A sum of squares for eight Majorana fermions with six couplings

The γᵢ are Hermitian, with γᵢγⱼ + γⱼγᵢ = 2δᵢⱼ, and act on 16 states, of both fermion parities. A string is a Hermitian product such as iγ₁γ₂, and squares to 1. Enclose the lowest eigenvalue E₀ of
  (a) H = −2iγ₁γ₅ − 2iγ₃γ₄ + γ₁γ₂γ₃γ₇ + 3γ₁γ₄γ₅γ₈ + γ₂γ₃γ₅γ₇ − 3γ₄γ₆γ₇γ₈
  (b) H = −3iγ₁γ₅ − 2iγ₃γ₄ − γ₁γ₂γ₃γ₇ − 3γ₁γ₄γ₅γ₈ + γ₂γ₃γ₅γ₇ + 2γ₄γ₆γ₇γ₈
  (c) H = −iγ₁γ₅ − 3iγ₃γ₄ + 4γ₁γ₂γ₃γ₇ − γ₁γ₄γ₅γ₈ + 3γ₂γ₃γ₅γ₇ + 2γ₄γ₆γ₇γ₈

Bounds are rounded outwards (lower ones down, upper ones up). Unless stated otherwise, percentages come from the rounded numbers as printed.

(a) Giving each term its own lowest eigenvalue, E₀ ≥ −12. The aim is to write the energy as a constant plus squares A†A, whose means cannot be negative. Take
  A₁ = 1 + 6γ₂γ₃γ₅γ₇ − γ₁γ₅ − 2iγ₂γ₄γ₅γ₇ + 3γ₂γ₃γ₄γ₅γ₆γ₈ − 3γ₁γ₂γ₃γ₄γ₇γ₈
    A₁†A₁ = 60 + 12γ₂γ₃γ₅γ₇ + 12γ₁γ₂γ₃γ₇ − 24iγ₃γ₄ − 36γ₄γ₆γ₇γ₈ + 36γ₁γ₄γ₅γ₈ − 18γ₁γ₅γ₆γ₇
  A₂ = 1 − iγ₁γ₅
    A₂² = 2 − 2iγ₁γ₅
Let W = A₁†A₁ + 12A₂², and compare it with the energy term by term:
operator | coefficient in W | in 12H
iγ₁γ₅ | 12·(−2) = −24 | −24
iγ₃γ₄ | −24 | −24
γ₁γ₂γ₃γ₇ | 12 | 12
γ₁γ₄γ₅γ₈ | 36 | 36
γ₂γ₃γ₅γ₇ | 12 | 12
γ₄γ₆γ₇γ₈ | −36 | −36
γ₁γ₅γ₆γ₇ | −18 | 0
1 | 60 + 12·2 = 84 | 0
So 12H = W − 84 + 18γ₁γ₅γ₆γ₇. As ⟨W⟩ ≥ 0 and no string's mean exceeds 1 in size, E₀ ≥ (−84 − 18)/12 = −17/2 = −8.5.

For an upper bound, start from the uniform mixture with iγ₁γ₅ = iγ₆γ₇ = 1, iγ₄γ₈ = −1. With c = cos θ and s = sin θ, U = exp(iθG/2) has U†PU = cP + i·sPG if P anticommutes with G. Apply U for
  G = γ₁γ₃γ₅γ₈, c₁ = 24/25, s₁ = −7/25
Only products of the fixed strings have nonzero means in the starting state, so ⟨iγ₁γ₅⟩ = 1, ⟨iγ₃γ₄⟩ = −s₁ = 7/25, ⟨γ₁γ₂γ₃γ₇⟩ = ⟨γ₂γ₃γ₅γ₇⟩ = 0, ⟨γ₁γ₄γ₅γ₈⟩ = −c₁ = −24/25, ⟨γ₄γ₆γ₇γ₈⟩ = c₁ = 24/25. This gives ⟨H⟩ = −2 − 2·(7/25) + 3·(−24/25) − 3·(24/25) = −8.32.

Hence −8.5 ≤ E₀ ≤ −8.32, a gap of 2.2% of the trial energy's depth below the spectrum's mean (at 0). Numerically (uncertified) E₀ ≈ −8.4438, so the upper bound has 69% of the slack. Of the unrounded lower bound's slack in the ground state, in shares rounded to add up, the squares in turn hold 50%, 50%, and the leftover terms 0%.

(b) Term by term, E₀ ≥ −12. Take
  A₁ = 4 + 12γ₄γ₆γ₇γ₈ + 4iγ₃γ₆γ₇γ₈ − 6γ₁γ₅γ₆γ₇ + γ₁γ₂γ₃γ₄γ₆γ₈ + γ₂γ₃γ₄γ₅γ₆γ₈
    A₁†A₁ = 214 + 96γ₄γ₆γ₇γ₈ − 48γ₁γ₅γ₆γ₇ − 96iγ₃γ₄ − 144γ₁γ₄γ₅γ₈ − 24γ₁γ₂γ₃γ₇ + 24γ₂γ₃γ₅γ₇
  A₂ = 1 − 6γ₁γ₂γ₃γ₇ − γ₁γ₅ + 6iγ₂γ₃γ₅γ₇
    A₂†A₂ = 74 − 12γ₁γ₂γ₃γ₇ − 72iγ₁γ₅ + 12γ₂γ₃γ₅γ₇
Let W = A₁†A₁ + 2A₂†A₂:
operator | in W | in 48H
iγ₁γ₅ | 2·(−72) = −144 | −144
iγ₃γ₄ | −96 | −96
γ₁γ₂γ₃γ₇ | −24 + 2·(−12) = −48 | −48
γ₁γ₄γ₅γ₈ | −144 | −144
γ₂γ₃γ₅γ₇ | 24 + 2·12 = 48 | 48
γ₄γ₆γ₇γ₈ | 96 | 96
γ₁γ₅γ₆γ₇ | −48 | 0
1 | 214 + 2·74 = 362 | 0
So 48H = W − 362 + 48γ₁γ₅γ₆γ₇. Thus E₀ ≥ (−362 − 48)/48 = −205/24 ≥ −8.5417.

For an upper bound, start from the uniform mixture with iγ₁γ₅ = iγ₆γ₇ = iγ₄γ₈ = 1. Apply U for
  G = γ₃γ₆γ₇γ₈, c₁ = 12/13, s₁ = −5/13
Then ⟨iγ₁γ₅⟩ = 1, ⟨iγ₃γ₄⟩ = −s₁ = 5/13, ⟨γ₁γ₂γ₃γ₇⟩ = ⟨γ₂γ₃γ₅γ₇⟩ = 0, ⟨γ₁γ₄γ₅γ₈⟩ = c₁ = 12/13, ⟨γ₄γ₆γ₇γ₈⟩ = −c₁ = −12/13. This gives ⟨H⟩ = −3 − 2·(5/13) − 3·(12/13) + 2·(−12/13) = −109/13 ≤ −8.3846.

Hence −8.5417 ≤ E₀ ≤ −8.3846, a gap of 1.9% of the trial energy's depth below the spectrum's mean (at 0). Numerically E₀ ≈ −8.5036, so the upper bound has 76% of the slack. The squares hold 80%, 20%, and the leftover terms 0%.

(c) Term by term, E₀ ≥ −14. Take
  A₁ = 6 − 12iγ₃γ₄ + 6iγ₁γ₂γ₄γ₇ + 5iγ₂γ₄γ₅γ₇ + 2iγ₁γ₃γ₅γ₈ − 4iγ₃γ₆γ₇γ₈
    A₁†A₁ = 261 − 144iγ₃γ₄ + 144γ₁γ₂γ₃γ₇ + 120γ₂γ₃γ₅γ₇ − 48γ₁γ₄γ₅γ₈ + 96γ₄γ₆γ₇γ₈ − 16γ₁γ₅γ₆γ₇
  A₂ = 1 + 3γ₂γ₃γ₅γ₇ − 2γ₁γ₅ + 2iγ₁γ₂γ₃γ₇
    A₂†A₂ = 18 + 6γ₂γ₃γ₅γ₇ − 12iγ₁γ₅ + 12γ₁γ₂γ₃γ₇
Let W = A₁†A₁ + 4A₂†A₂:
operator | in W | in 48H
iγ₁γ₅ | 4·(−12) = −48 | −48
iγ₃γ₄ | −144 | −144
γ₁γ₂γ₃γ₇ | 144 + 4·12 = 192 | 192
γ₁γ₄γ₅γ₈ | −48 | −48
γ₂γ₃γ₅γ₇ | 120 + 4·6 = 144 | 144
γ₄γ₆γ₇γ₈ | 96 | 96
γ₁γ₅γ₆γ₇ | −16 | 0
1 | 261 + 4·18 = 333 | 0
So 48H = W − 333 + 16γ₁γ₅γ₆γ₇. Thus E₀ ≥ (−333 − 16)/48 = −349/48 ≥ −7.2709.

For an upper bound, start from the uniform mixture with iγ₃γ₄ = iγ₁γ₅ = 1. Apply U in turn for
  G = γ₂γ₃γ₅γ₇, c₁ = 21/29, s₁ = −20/29
  G = γ₂γ₄γ₅γ₇, c₂ = 4/5, s₂ = −3/5
  G = γ₃γ₆γ₇γ₈, c₃ = 4/5, s₃ = 3/5
Then ⟨iγ₁γ₅⟩ = c₁c₂ = 84/145, ⟨iγ₃γ₄⟩ = c₁c₂c₃ = 336/725, ⟨γ₁γ₂γ₃γ₇⟩ = s₁ = −20/29, ⟨γ₁γ₄γ₅γ₈⟩ = 0, ⟨γ₂γ₃γ₅γ₇⟩ = c₁s₂ = −63/145, ⟨γ₄γ₆γ₇γ₈⟩ = −c₁c₂s₃ = −252/725. This gives ⟨H⟩ = −84/145 − 3·(336/725) + 4·(−20/29) + 3·(−63/145) + 2·(−252/725) = −4877/725 ≤ −6.7268.

Hence −7.2709 ≤ E₀ ≤ −6.7268, a gap of 8.1% of the trial energy's depth below the spectrum's mean (at 0). Numerically E₀ ≈ −7.2447, so the upper bound has 95% of the slack. The squares hold 34%, 66%, and the leftover terms 0%.